Weighted clusters for the spin-1/2 ring-exchange model on a bond-depleted body-centred cubic lattice, J = (1, 0.8, 1), K = 0.3

Spins 1/2 sit on an infinite body-centred cubic lattice with 2/5 of its bonds removed. Its 3D cell has five sites (A1 to A4, B), and A2(−1,0,0) is A2 shifted by (−1,0,0) cells. Each cell's twelve bonds form three symmetry classes:
class 1, J₁ = 1: A1–A2(−1,0,0), A1–A4, A2–A3(−1,0,0), A3–A4 (making chains)
class 2, J₂ = 0.8: A1–A2, A1–A4(−1,0,0), A2–A3, A3–A4(1,0,0) (making chains)
class 3, J₃ = 1: A1–B(0,−1,1), A2–B(0,0,1), A3–B, A4–B(0,−1,0) (making four-arm stars)
H = Σ J Sᵢ·Sⱼ + K Σ R counts each bond once, with K = 0.3 and ħ = 1. Each cell has a term R on the rings A1–A2(−1,0,0)–A3(−2,0,0)–A4(−1,0,0), A1–A2(−1,0,0)–A3(−1,0,0)–A4, A1–A2–A3(−1,0,0)–A4(−1,0,0) and A1–A2–A3–A4. It is the cyclic permutation of the four spins plus its inverse. Bound the ground-state energy per site, e.

Bounds are rounded outwards (lower ones down, upper ones up). Unless stated otherwise, gaps and percentages come from the printed numbers.

Let c₁, c₂, c₃ be the means of ⟨S·S⟩ over each class and r that of ⟨R⟩ over the rings. Then e = 0.8 c₁ + 0.64 c₂ + 0.8 c₃ + 0.24 r. One bond has S·S = −3/4, 1/4 at total spin 0, 1, with levels −0.75, 0.25 in classes 1 and 3; −0.6, 0.2 in class 2. R lies between −2 and 2. Term by term, e ≥ −(8/5) × 0.75 − (8/5) × 0.6 = −2.1600.

Any state bounds e from above. These repeat a unit along the given cell vectors, perhaps with commuting or disjoint gates on top, so that interval arithmetic can evaluate them on the infinite lattice.
optimized unit | repeated by | e ≤
ten unentangled spins | (1,0,0) (1,−1,1) (0,1,1) | −0.56 + 10⁻⁶
two 10-site clusters | (2,0,0) (1,−1,−1) (0,1,−1) | −0.6541
two 10-site clusters joined by two 4-site and four 3-site gates | (2,0,0) (1,−1,−1) (0,1,−1) | −0.6988

For Anderson's cluster bound, spread one cell's total couplings, 4 for c₁, 3.2 for c₂, 4 for c₃ and 1.2 for r, over the matching terms in a cluster, to make an operator W. Averaged over its symmetry copies, ⟨W⟩ = 5e in the ground state, so e ≥ λ/5 for its lowest eigenvalue λ. The weights can be tuned, and other terms added with weights that cancel over equivalent places, since neither changes that average. These are five of 46 clusters tried with tuned weights, each the best trade-off of bound and simplicity in its size range, except V, picked as a weaker contrast:
I, a class-2 bond with five of its eight neighbours: A1, A2, A1(1,0,0), A4, A3(−1,0,0), A4(−1,0,0), B(0,0,1)
II, a class-3 bond with five of its seven neighbours and two further sites: A1, B(0,−1,1), A2(−1,0,0), A2(0,−1,0), A2, A4(−1,0,0), A4, A3(−1,0,0), A3(−2,0,0)
III, a class-3 bond with its seven neighbours and two further sites: A1, B(0,−1,1), A2(−1,0,0), A2(0,−1,0), A2, A4(−1,0,0), A4, A3(−1,0,0), A4(0,0,1), A3(0,−1,1), A3(−2,0,0)
IV, a class-3 bond with its seven neighbours and four further sites: A1, B(0,−1,1), A2(−1,0,0), A2(0,−1,0), A2, A4(−1,0,0), A4, A3(−1,0,0), A4(0,0,1), A3(0,−1,1), A1(1,0,0), A3(−2,0,0), A3
V, A1 with its five neighbours and seven further sites: A1, A2(−1,0,0), A2, A4(−1,0,0), A4, A3(−1,0,0), B(0,−1,1), A1(−1,0,0), A1(1,0,0), A3(−2,0,0), A3, A2(0,−1,0), A4(0,0,1)

The table has certified lower bounds on e, with the number of free weights in brackets. The gap is from a row's best bound to the best trial state's energy, relative to 0.7588, that state's depth below the infinite-temperature energy 0.06.
cluster | sites | bonds by class | equal weights | tuned weights | added pair terms | added four-site terms | gap | seconds
I | 7 | 4+4+1 | −1.1611 | −0.9742 (7) | −0.9722 (10) | −0.9688 (16) | 36% | 0.1
II | 9 | 5+5+2 | −1.0315 | −0.8927 (11) | −0.8834 (18) | −0.8639 (51) | 22% | 0.8
III | 11 | 5+5+4 | −0.9557 | −0.8659 (13) | −0.8423 (25) | not run | 19% | 0.5
IV | 13 | 7+7+4 | −0.9389 | −0.8270 (19) | −0.8141 (40) | not run | 15% | 8
V | 13 | 8+8+3 | −0.9737 | −0.8423 (21) | −0.8353 (48) | not run | 18% | 7
On IV, tuned weights close 47% of the gap from −0.9389 and added pair terms 5.4%.

Number the sites of III from 1 to 11. Each row's terms share its weight evenly.
for | terms | equal weight | mean in a ground state of that W | tuned weight
c₁ | 1–3 | 0.8 | −0.232 | 1.89
c₁ | 1–7 | 0.8 | −0.356 | 1.42
c₁ | 3–11 | 0.8 | −0.411 | 0.51
c₁ | 5–8 | 0.8 | −0.379 | 0.11
c₁ | 6–8 | 0.8 | −0.327 | 0.07
c₂ | 1–5 | 0.64 | −0.096 | 1.15
c₂ | 1–6 | 0.64 | −0.134 | 1.36
c₂ | 3–8 | 0.64 | −0.188 | −0.11
c₂ | 6–11 | 0.64 | 0.052 | 0.6
c₂ | 7–8 | 0.64 | −0.101 | 0.2
c₃ | 1–2 | 1 | −0.129 | 2.7
c₃ | 2–4 | 1 | −0.409 | 0.43
c₃ | 2–9 | 1 | −0.409 | 0.43
c₃ | 2–10 | 1 | −0.409 | 0.44
r | 1–3–11–6 | 0.4 | −1.169 | 0.48
r | 1–3–8–7 | 0.4 | −1.585 | 0.36
r | 1–5–8–6 | 0.4 | −1.645 | 0.36
Equal weights let c₃ be −0.409 on 2–9 but −0.129 on the equivalent 1–2. Tuning gives these two terms the weights 0.43 and 2.7, and both means become −0.345 in a mixture of the tuned W's lowest states. For total Sᶻ = 1/2, 3/2, 5/2, 7/2, 9/2, W's lowest levels are −4.3297, −4.3297, −4.0996, −3.7442, −3.0905, and no other sector goes below the least of them. With these rounded weights, interval Cholesky factorization proves W ≥ −4.3298, so e ≥ −0.8660. The table's −0.8659 comes from a separate certificate, with the weights tuned to seven decimals.

That optimum still tells apart operators that the lattice makes equivalent. Added terms equalize the sets (a), (b) and (c) in turn, each the best of up to four tried, using six of the twelve further free weights.
set | added terms | mean just before its turn | weight
(a) | S·S on 1–8 | 0.116 | 0.758
(a) | S·S on 3–6 | 0.031 | −0.268
(a) | S·S on 5–7 | −0.126 | −0.49
(b) | S·S on 1–4 | 0.155 | −0.206
(b) | S·S on 1–9 | 0.155 | −0.206
(b) | S·S on 4–10 | 0.250 | 0.206
(b) | S·S on 9–10 | 0.250 | 0.206
(c) | S·S on 1–10 | 0.140 | −0.206
(c) | S·S on 4–9 | 0.250 | 0.206
The 17 earlier weights are now 1.772, 1.381, 0.339, 0.319, 0.189, 0.891, 1.374, 0.123, 0.377, 0.435, 2.271, 0.576, 0.577, 0.576, 0.271, 0.479, 0.45. With this rounding, W ≥ −4.2204, so e ≥ −0.8441, a gain of 0.0219. With unrounded weights, the three steps bring 54%, 29% and 17% of the gain. The table's −0.8423 comes from a separate certificate, with all 25 free weights tuned to seven decimals.

The best lower bound is the table's entry for IV with added pair terms, whose certificate isn't printed. So −0.8141 ≤ e ≤ −0.6988, which is 0.1388 to 0.2541 below the unentangled state's −0.56. Diagonalizing 20 sites with periods (2,0,0) (1,−1,1) (0,1,1) gives an uncertified −0.7871.
uncertified mean | optimum of cluster IV | best trial state | difference × coefficient in e
c₁ | −0.2950 | −0.3163 | −0.0170
c₂ | −0.1754 | −0.2477 | −0.0463
c₃ | −0.3306 | −0.2963 | 0.0274
r | −0.8385 | −0.2091 | 0.1511
The last column adds up to 0.1152, which differs from cluster IV's gap of 0.1153 owing to rounding.

Retuning cluster IV, without added terms, at other values of K gives these bounds, beside its uncertified means:
K | e ≥ | c₁ | c₂ | c₃ | r
−0.3 | −0.8916 | −0.32 | −0.31 | −0.35 | 0.67
−0.1 | −0.8039 | −0.35 | −0.32 | −0.36 | 0.42
0.1 | −0.7709 | −0.35 | −0.30 | −0.36 | −0.05
0.5 | −1.0077 | −0.22 | −0.12 | −0.34 | −1.21
0.7 | −1.2063 | −0.20 | −0.12 | −0.33 | −1.26
1.1 | −1.6228 | −0.18 | −0.12 | −0.27 | −1.34
Used as a trial state at another K, the original ground state has energy e + (0.8 r)(K − 0.3), which can't be below that row's bound. Since e ≤ −0.6988, K = 1.1 gives r ≥ (−1.6228 + 0.6988)/0.64 ≥ −1.444 and K = −0.1 gives r ≤ (−0.8039 + 0.6988)/(−0.32) ≤ 0.329.